Replacing the long-range repulsion in a 13-dot piece of the square lattice by a short-range lower bound

The dots, with one orbital each, lie on a square grid:

 1   2   3   4
 5   6   7   8   9
10  11  12  13

The 18 nearest-neighbour bonds are 1–2–3–4, 5–6–7–8–9, 10–11–12–13, 1–5, 2–6, 3–7, 4–8, 5–10, 6–11, 7–12 and 8–13. The Hamiltonian is H = −t Σ hᵢⱼ + U Σ nᵢ↑nᵢ↓ + Σ Vᵢⱼnᵢnⱼ, where hᵢⱼ = Σσ (c†ᵢσ cⱼσ + h.c.) hops along a bond. Here t = 1 and U = 20, so energies are in units of t. The last sum has each pair of dots once. At r spacings apart, Vᵢⱼ is 4/r rounded to 0.01.

E₀ is the lowest energy of this finite extended Hubbard model with three electrons. How much of the repulsion can a short-range model keep, while staying below it as an operator?

Bounds are rounded outwards (lower ones down, upper ones up), and the uniform repulsion W is rounded down. Errors come from the printed numbers.

Up to one-body terms the repulsion is ½Σᵢⱼ Vᵢⱼnᵢnⱼ, with Vᵢᵢ = U. Some of its rows are:
dot 1: 20.00, 4.00, 2.00, 1.33, 4.00, 2.83, 1.79, 1.26, 0.97, 2.00, 1.79, 1.41, 1.11
dot 2: 4.00, 20.00, 4.00, 2.00, 2.83, 4.00, 2.83, 1.79, 1.26, 1.79, 2.00, 1.79, 1.41
dot 3: 2.00, 4.00, 20.00, 4.00, 1.79, 2.83, 4.00, 2.83, 1.79, 1.41, 1.79, 2.00, 1.79
dot 4: 1.33, 2.00, 4.00, 20.00, 1.26, 1.79, 2.83, 4.00, 2.83, 1.11, 1.41, 1.79, 2.00
dot 5: 4.00, 2.83, 1.79, 1.26, 20.00, 4.00, 2.00, 1.33, 1.00, 4.00, 2.83, 1.79, 1.26
dot 6: 2.83, 4.00, 2.83, 1.79, 4.00, 20.00, 4.00, 2.00, 1.33, 2.83, 4.00, 2.83, 1.79

Put xᵢ = nᵢ − ρᵢ, with ρ = (0.29, 0.24, 0.17, 0.18, 0.3, 0.18, 0.15, 0.35, 0.26, 0.29, 0.24, 0.17, 0.18) rounded from the symmetry-averaged density of H's numerical ground state and adjusted so that Σxᵢ = 0; all eigenvalues below are on such neutral vectors. If V − W is positive semidefinite on them, dropping ½x·(V − W)x can only lower the energy. This is Onsager's argument, and it leaves the repulsion W and a one-body potential. The simpler model's ground state, tried in the full H, also gives an upper bound. A uniform on-site W can be as large as V's least eigenvalue, 14.017, whose charge pattern is (0.18, −0.29, 0.30, −0.17, −0.26, 0.43, −0.44, 0.29, −0.05, 0.18, −0.29, 0.30, −0.17). With W = 14.01, the dropped term's mean in H's numerical ground state is spread over V's eigenvectors as follows.

eigenvalue v | ⟨x²⟩ along it | ½(v − 14.01)⟨x²⟩
14.017 | 0.2109 | 0.001
14.680 | 0.2557 | 0.086
14.884 | 0.2191 | 0.096
15.480 | 0.2792 | 0.205
15.739 | 0.1894 | 0.164
16.243 | 0.2467 | 0.275
16.625 | 0.2190 | 0.286
16.979 | 0.2051 | 0.304
18.686 | 0.1633 | 0.382
19.900 | 0.1238 | 0.365
22.187 | 0.1008 | 0.412
25.975 | 0.0539 | 0.322

A small semidefinite program then chooses, for each of three ranges, a W that is positive semidefinite on neutral vectors and makes that mean nearly least, and V − W ⪰ 0 is checked exactly after rounding. The longest-ranged W is not shown. The table has one entry of each symmetry class where some W isn't 0.

dot or pair | V | W on-site | W up to one bond
1 | 20.00 | 15.45 | 17.39
2 | 20.00 | 13.85 | 16.53
3 | 20.00 | 13.84 | 16.70
4 | 20.00 | 15.16 | 16.17
5 | 20.00 | 13.46 | 16.22
6 | 20.00 | 13.48 | 15.89
7 | 20.00 | 13.25 | 15.47
8 | 20.00 | 13.80 | 15.18
9 | 20.00 | 17.32 | 16.82
1–2 | 4.00 | 0 | 1.30
1–5 | 4.00 | 0 | 1.29
2–3 | 4.00 | 0 | 1.33
2–6 | 4.00 | 0 | 0.83
3–4 | 4.00 | 0 | 1.26
3–7 | 4.00 | 0 | 0.73
4–8 | 4.00 | 0 | 0.41
5–6 | 4.00 | 0 | 0.71
6–7 | 4.00 | 0 | 0.81
7–8 | 4.00 | 0 | 0.66
8–9 | 4.00 | 0 | 0.42

Each interacting model's energy is certified by Cholesky factorization in every spin sector, in about 0.2 s. The best determinant found, with Sᶻ = 3/2, gives −0.694, which is 0.496 above the last row's upper bound. Errors are measured from that bound, as shares of this correlation energy.

W | largest eigenvalue of V − W | dropped term's mean in H's state | Σ⟨nᵢ↑nᵢ↓⟩ in the simpler model | E₀ ≥ | E₀ ≤ | lower bound's error
none (Hartree) | 25.98 | 18.778 | 0.27 | −22.399 | 5.569 | 4276%
uniform on-site | 11.97 | 2.898 | 0.01 | −4.365 | −0.806 | 640%
on-site | 11.39 | 2.331 | 0.01 | −3.852 | −0.785 | 537%
up to one bond | 8.03 | 0.845 | 0.01 | −2.137 | −1.068 | 191%
up to two bonds | 4.22 | 0.257 | 0.005 | −1.461 | −1.176 | 55%
all of V | 0.00 | 0.000 | 0.004 | −1.191 | −1.190 | –

Cutting V off in the fluctuations x, while keeping the one-body potential, isn't safe. Taking U alone or U and the bonds' Vᵢⱼ as W leaves least eigenvalues of −5.98 and −4.90 in V − W, and gives energies of about 2.506 and −0.393, both above E₀.